Γ₈⊗t₂ Jahn–Teller model with anharmonicity: lowest level of a sector

An electronic quartet is coupled to three degenerate vibrations aᵢ through Hermitian 4×4 matrices with ΓᵢΓₖ + ΓₖΓᵢ = 2δᵢₖ. Their number of quanta, N = Σaᵢ†aᵢ, has no cut-off, and in units of one quantum
H = N + 0.2N(N − 1) + 0.8ΣᵢΓᵢ(aᵢ + aᵢ†).
Enclose the lowest energy E among the states that H connects to a state with no quanta.

Bounds are rounded outwards (lower ones down, upper ones up). Gaps, misses and percentage errors come from the printed numbers.

With A = ΣΓᵢaᵢ, anticommutation gives AA† + A†A = 2N + 3. So repeated A† generates a chain from N = 0, along which A†A takes the values 0, 3, 2, 5, 4, …. In this chain d(n) = ⟨n|H|n⟩ and β(n) = ⟨n−1|H|n⟩², counting sites from 0.
d(2j) = 2j + 0.2(2j)(2j−1) = 0.8j² + 1.6j, β(2j) = 0.64(2j).
d(2j+1) = (2j+1) + 0.2(2j+1)(2j) = 0.8j² + 2.4j + 1, β(2j+1) = 0.64(2j+3).
Thus d = 0, 1, 2.4, 4.2, 6.4, 9, 12, 15.4, … and β = 0, 1.92, 1.28, 3.2, 2.56, 4.48, 3.84, 5.76, ….

For any weight q > 0, a link can lower the energy by at most qψ(n)² + (β/q)ψ(n−1)², by a completed square. So H ≥ diag R, with R(n) = d(n) − q(n) − β(n+1)/q(n+1) and q(0) = 0. The weights q(2j) = 2j and q(2j+1) = 0.5(2j+3) give
R(2j) = 0.8j² + 1.6j − 2j − 1.28 = 0.8j² − 0.4j − 1.28,
R(2j+1) = 0.8j² + 2.4j + 1 − 0.5(2j+3) − 0.64 = 0.8j² + 1.4j − 1.14.
So R = −1.28, −1.14, −0.88, 1.06, 1.12, … and E ≥ R(0) = −1.28.

Now keep sites 0 to 4 exact. For the tail, q(2j) = 1.6(2j) and q(2j+1) = 0.8(2j+3) give
R(2j) = 0.8j² + 1.6j − 1.6(2j) − 0.8 = 0.8j² − 1.6j − 0.8,
R(2j+1) = 0.8j² + 2.4j + 1 − 0.8(2j+3) − 0.4 = 0.8j² + 0.8j − 1.8.
Beyond site 4, R(n) ≥ R(6) = 1.6 ≥ x = −1.136, so there the pivots of H − x, eliminated inwards by p(n) = d(n) − x − β(n+1)/p(n+1), are at least q(n). From q(5) = 5.6, rounding down:
p(4): 7.536 − 4.48/5.6 → 6.736
p(3): 5.336 − 2.56/6.736 → 4.955
p(2): 3.536 − 3.2/4.955 → 2.89
p(1): 2.136 − 1.28/2.89 → 1.693
p(0): 1.136 − 1.92/1.693 → 0.001
All are positive, so E ≥ −1.136. The state ψ = (50, −41, 16, −6, 1) has Σψ² = 4474 and Σdψ² = 1681 + 614.4 + 151.2 + 6.4 = 2453, and the links subtract 2(2050√1.92 + 656√1.28 + 96√3.2 + 6√2.56) ≥ 7528.1, so ⟨H⟩ ≤ (2453 − 7528.1)/4474 ≤ −1.134.

The coupling lowers the level by S = d(0) − E ≈ 1.13. Each row is a separate certificate, whose pivots keep more digits than the worked ones.
last site kept | lower (pivots) | upper (chain cut there) | gap/S | time
1 | −1.60 (tail) | −0.97 | 0.56 | 4 ms
2 | −1.145 | −1.104 | 0.036 | 4 ms
3 | −1.1351 | −1.1322 | 0.0026 | 3 ms
4 | −1.13488 | −1.13457 | 2.7e-4 | 3 ms
6 | −1.13473569 | −1.13473535 | 3.0e-7 | 3 ms
7 | −1.1347354975 | −1.1347354939 | 3.2e-9 | 3 ms
(tail): set by the least R further out.

The bound −1.28 misses by 13% of S, of which 65% is ⟨R⟩ − R(0) and 35% the dropped squares. Uncertified, ⟨N⟩ ≈ 0.514.

Second-order perturbation theory about site 0 gives 0 − 1.92/1 ≈ −1.920, which is too low by 69% of S. Fourth order adds (1.92/1²)(1.92/1 − 1.28/2.4) ≈ 2.662, and the sum, 0.742, is too high by 166% of S.

With the couplings scaled by λ, new round weights, and the miss and S taken from each row's upper bound:
λ | bound from the least R | E | its miss/S
0.25 | −0.1250 | [−0.1113, −0.1112] | 12%
0.5 | −0.4000 | [−0.3815, −0.3814] | 4.9%
1.5 | −2.250 | [−2.040, −2.039] | 10%
2 | −3.448 | [−3.059, −3.058] | 13%
3 | −6.200 | [−5.398, −5.397] | 15%